Two protons and four neutrons in the 0d5/2 shell with an attraction in J = 3 pairs alone: bounds on the lowest I = 4, T = 1 level

Two protons and four neutrons occupy one j = 5/2 orbit, a finite basis of 12 states. In MeV,
H = −n₃,
where n_J counts the pairs of angular momentum J = 0, …, 5 (isospin 1 for even J, 0 for odd). The lowest level thus has as many J = 3 pairs as its quantum numbers permit. Bound E, the lowest of the five levels with total spin I = 4 and isospin T = 1.

Bounds are rounded outwards (lower ones down, upper ones up). Gaps and percentages come from the printed numbers.

⟨H⟩ depends only on the mean n_J ≥ 0, so minimizing it under any conditions that every state obeys bounds E from below. There are 6·5/2 = 15 pairs, so E ≥ 15·(−1) = −15. Written as a sum over pairs, T² fixes Y = n₀ + n₂ + n₄ at T(T + 1)/2 + 3·6·4/8 = 10. Likewise I² fixes X = 2 n₁ + 6 n₂ + 12 n₃ + 20 n₄ + 30 n₅ at I(I + 1) + 6·4·j(j + 1) = 20 + 210 = 230. These sum rules give −5.00, at n₂ = 15/7, n₃ = 5 and n₄ = 55/7.

The square of the rank-k multipole operator (k = 2, …, 5) can't be negative. Recoupled into pairs, it is G_k = 6 + 2 Σ R_k(J) n_J ≥ 0, with R_k(J) = −6(−1)^J{5/2 5/2 J; 5/2 5/2 k} (a 6j symbol). The isovector one (k ≥ 1) is G′_k = 18 + 2 (Σ_(J even) − 3 Σ_(J odd)) R_k(J) n_J ≥ 0. The SO(5) quasi-spin Casimir gives n₀ = [(6 − v)(12 − v)/4 + t(t + 1) − 2]/6 at seniority v and reduced isospin t. State counting allows (v, t) = (2, 1), (4, 1) and (4, 0), with n₀ = 5/3, 2/3 and 1/3, so 1/3 ≤ n₀ ≤ 5/3.

Of these 11 inequalities the minimum violates three. Each step imposes the violated one that raises the bound most. Bounds come from the unrounded minima.
1. G₂ = 6 + (70 n₀ + 46 n₁ + 7 n₂ − 29 n₃ − 35 n₄ + 25 n₅)/35 is −39/7 there. Imposing G₂ ≥ 0 gives E ≥ −4.15, at n₀ = 25/11, n₃ = 410/99, n₄ = 85/11 and n₅ = 85/99. In its place, G′₄ (which was −0.33) would give no gain and n₀ ≥ 1/3 would give no gain.
2. G′₃ = 18 − (210 n₀ − 198 n₁ − 87 n₂ + 237 n₃ + 95 n₄ + 75 n₅)/105 is −3.50 there. Imposing G′₃ ≥ 0 gives E ≥ −3.86, at n₀ = 43/27, n₂ ≈ 1.34, n₃ ≈ 3.86, n₄ = 99/14 and n₅ ≈ 1.14. In its place, n₀ ≤ 5/3 would give −3.89 and G₃ (which was −2.2) would give −3.93.
Now all 11 hold. The linear program's multipliers give a certificate, in which no term after the first is negative in this sector. Using Σ n_J = 15,
H = −625/162 + (77/162) n₁ + (875/3888) G₂ + (35/432) G′₃ + (25/36) (Y − 10) + (19/648) (X − 230) ≥ −625/162.
Leaving out one group at a time, the linear program falls to −5.00 without the even-rank G_k and to −3.89 without the G′_k, and can spare seniority or the odd-rank G_k.

Trial states in this sector bound E from above. One of greatest G₂, with n_J ≈ 1.37, 1.04, 3.43, 0.85, 5.20, 3.10, gives E ≤ −0.85. The best I = 4, T = 1 vector in 14 determinants (7 ms), with n_J ≈ 0.98, 0.21, 3.34, 2.65, 5.68, 2.14, gives E ≤ −2.65. The best vector's excess of 1.21 MeV over −3.86 comes from the certificate's terms (multiplier times value in the unrounded state), led by (875/3888)·2.56 for G₂ (48%), (35/432)·6.55 for G′₃ (44%) and (77/162)·0.212 for n₁ (8%).

For O of the form a†a†a† (T1) or a†a†a (T2), the three-body terms of O†O + OO† ≥ 0 cancel, which leaves 25 matrix conditions on the n_J, of size ≤ 6. Step 2 violates 13, above all T2 at rank 1/2 and isospin 1/2. That one implies −57 n₀ + 73 n₁ + 181 n₂ + 28 n₃ − 94 n₄ + 73 n₅ ≥ 0, where step 2 has −322, and this cut alone gives −3.61. With all 25, a minimum (uncertified) has n_J ≈ 1.02, 0.47, 2.45, 2.89, 6.53, 1.64.
conditions | E ≥ | gap | time
sum rules | −5.00 | 240% | <1 ms
linear program | −3.86 | 123% | <1 ms
+ T1 | −3.17 | 53% | 10 ms
+ T2 | −2.90 | 26% | 40 ms
Gaps to the upper bound are shares of the 0.98 MeV of binding below −1.67, the mean energy of all T = 1 states. So −2.90 ≤ E ≤ −2.65 MeV, with the lower bound from the T2 row, whose own certificate isn't printed.

Nearby spins have these numbers of levels, two lower bounds and upper bound.
I | levels | linear program | + T1, T2 | E ≤
0 | 2 | −4.45 | −3.19 | −2.99
1 | 1 | −3.98 | −3.06 | −2.11
2 | 5 | −4.27 | −3.29 | −2.88
3 | 3 | −3.70 | −3.03 | −2.75
4 | 5 | −3.86 | −2.90 | −2.65
5 | 2 | −3.20 | −2.56 | −1.60
6 | 3 | −2.87 | −2.23 | −1.90
7 | 1 | −2.48 | −1.79 | −1.56
The lowest T = 1 level lies at or below −2.99. Run on all 9 possible spins, listed or not, the linear program leaves I ≤ 5 for it, the least bound among the rest being −2.87 at I = 6. Adding T1 and T2 leaves I ≤ 3, the least bound among the rest being −2.90 at I = 4.